Sturmian bounds for HeH₃⁴⁺ as a square

Nuclei 1–4, of charges 2, 1, 1, 1, are fixed in order around a square of side 2 about the origin of the xy plane, with 1 on the x axis. An electron in ℝ³, at distances r₁, …, r₄ from them, has H = −½Δ − 2/r₁ − 1/r₂ − 1/r₃ − 1/r₄ in atomic units. We enclose its ground energy E.

Bounds are rounded outwards (lower ones down, upper ones up), and the ratios Mv/v up for E's lower bound and down for its upper one. Gaps and percentages of −E come from the printed bounds.

The point group C₂v makes the sites within {2,4} equivalent. The table gives the distances Rᵢⱼ, the potential of the other charges Zⱼ, and ⟨H⟩ (rounded up) in each nucleus's own 1s orbital. Distances, overlaps and matrices are shown rounded, but used unrounded.
site | to 1 | to 2 | to 3 | to 4 | Σ Zⱼ/Rᵢⱼ | 1s energy
1 | 0 | 2 | 2.83 | 2 | 1.35 | −3.35
2 | 2 | 0 | 2 | 2.83 | 1.85 | −2.26
3 | 2.83 | 2 | 0 | 2 | 1.71 | −2.14
Site 1 gives E ≤ −3.35, and merging all 5 units of charge gives E ≥ −12.5.

In the inner product of −½Δ + k²/2, k/rᵢ = Σₙ Pᵢₙ/n, where Pᵢₙ projects on the n² Sturmians of shell n about site i (hydrogen orbitals, all with exponent k). So H ≥ −k²/2 exactly when K = Σ ZᵢPᵢₙ/n is at most k (Birman–Schwinger). Past shell N, replacing 1/n by 1/(N+1) raises K and gives a lower bound on E, while replacing it by 0 gives an upper bound. As Σₙ Pᵢₙ = 1, either leaves a finite matrix.

For N = 1, K ≤ 2.5 + ½Σ ZᵢPᵢ₁, and that sum's nonzero eigenvalues are those of Mᵢⱼ = S(Rᵢⱼ)Zⱼ, with the overlap S(R) = (1+kR)e^(−kR). For a positive v, the top one lies between the least and greatest (Mv)ᵢ/vᵢ (Collatz–Wielandt). At k = 3.55, S(2) = 0.0067 and the rest are under 0.0005. With v = 1 the greatest ratio is 2.014. So K ≤ 2.5 + 2.014/2 ≤ 3.55, and E ≥ −6.30125.
For the upper bound, K ≥ Σ ZᵢPᵢ₁. At k = 2, S(2) = 0.092 and S(2.83) = 0.023. Here are M, with its columns summed over equivalent sites, and a v:
M | 1 | 2,4 | 3 | v | Mv/v
1 | 2 | 0.183 | 0.023 | 6 | 2.030
2 | 0.183 | 1.023 | 0.092 | 1 | 2.122
3 | 0.047 | 0.183 | 1 | 0 | –
So K reaches 2.030 ≥ 2, and E ≤ −2.

More shells, with k tuned, give these bounds in interval arithmetic. Only functions invariant under C₂v are needed, as the ground state is positive.
N | functions | tail 5/(N+1) | lower | upper | gap/(−E) | time
1 | 3 | 5/2 | −6.13 | −2.06 | 120% | 60 ms
2 | 10 | 5/3 | −4.52 | −2.35 | 64% | 40 ms
3 | 24 | 5/4 | −3.88 | −2.80 | 32% | 50 ms
4 | 46 | 1 | −3.63 | −3.08 | 16% | 50 ms
6 | 124 | 5/7 | −3.48 | −3.28 | 5.9% | 90 ms
8 | 260 | 5/9 | −3.433 | −3.337 | 2.8% | 0.2 s
12 | 770 | 5/13 | −3.408 | −3.373 | 1.0% | 1.7 s
16 | 1704 | 5/17 | −3.401 | −3.383 | 0.53% | 8.1 s
From N = 8 to 16 the gap falls like N^−2.4. The upper bound passes site 1's −3.35 by N = 12. An uncertified Ritz calculation in 217 Gaussians gives −3.394.

A cut only misprices the weight beyond it. Here, uncertified, are the N = 16 trial state's weights ⟨Pᵢₙ⟩ in percent, the Gaussians' ⟨1/rᵢ⟩ = −∂E/∂Zᵢ, and the same derivative of the N = 2 lower bound.
site | n=1 | 2 | 3 | 4 | 5 | 6 | 7 | n>7 | ⟨1/rᵢ⟩ | at N=2
1 | 88.9 | 9.2 | 1.4 | 0.3 | 0.1 | <0.1 | <0.1 | 0.1 | 1.91 | 2.97
2 | 1.9 | 8.6 | 24.3 | 28.8 | 12.4 | 6.5 | 3.9 | 13.6 | 0.537 | 0.998
3 | 0.3 | 1.7 | 8.0 | 19.6 | 23.5 | 13.6 | 7.6 | 25.7 | 0.381 | 0.990
So ⟨−½Δ⟩ ≈ −3.394 + 2×1.91 + 2×0.537 + 0.381 ≈ 1.9. Cutting only some sites from 12 shells to 2 drops the lower bound from −3.408 to −3.959 for {2,4} (16% of −E), −3.763 for {3} (10%) and −3.411 for {1} (0.089%).

Changing the charge of {3}, at N = 12:
charge | E
0.25 | [−3.123, −3.097]
0.5 | [−3.217, −3.188]
0.75 | [−3.312, −3.280]
1 | [−3.408, −3.373]
1.25 | [−3.505, −3.467]
1.5 | [−3.604, −3.565]
E is concave in it, with slope −⟨1/r₃⟩. So the chords from 1 to 0.25 and 1.5 prove 0.33 ≤ ⟨1/r₃⟩ ≤ 0.462.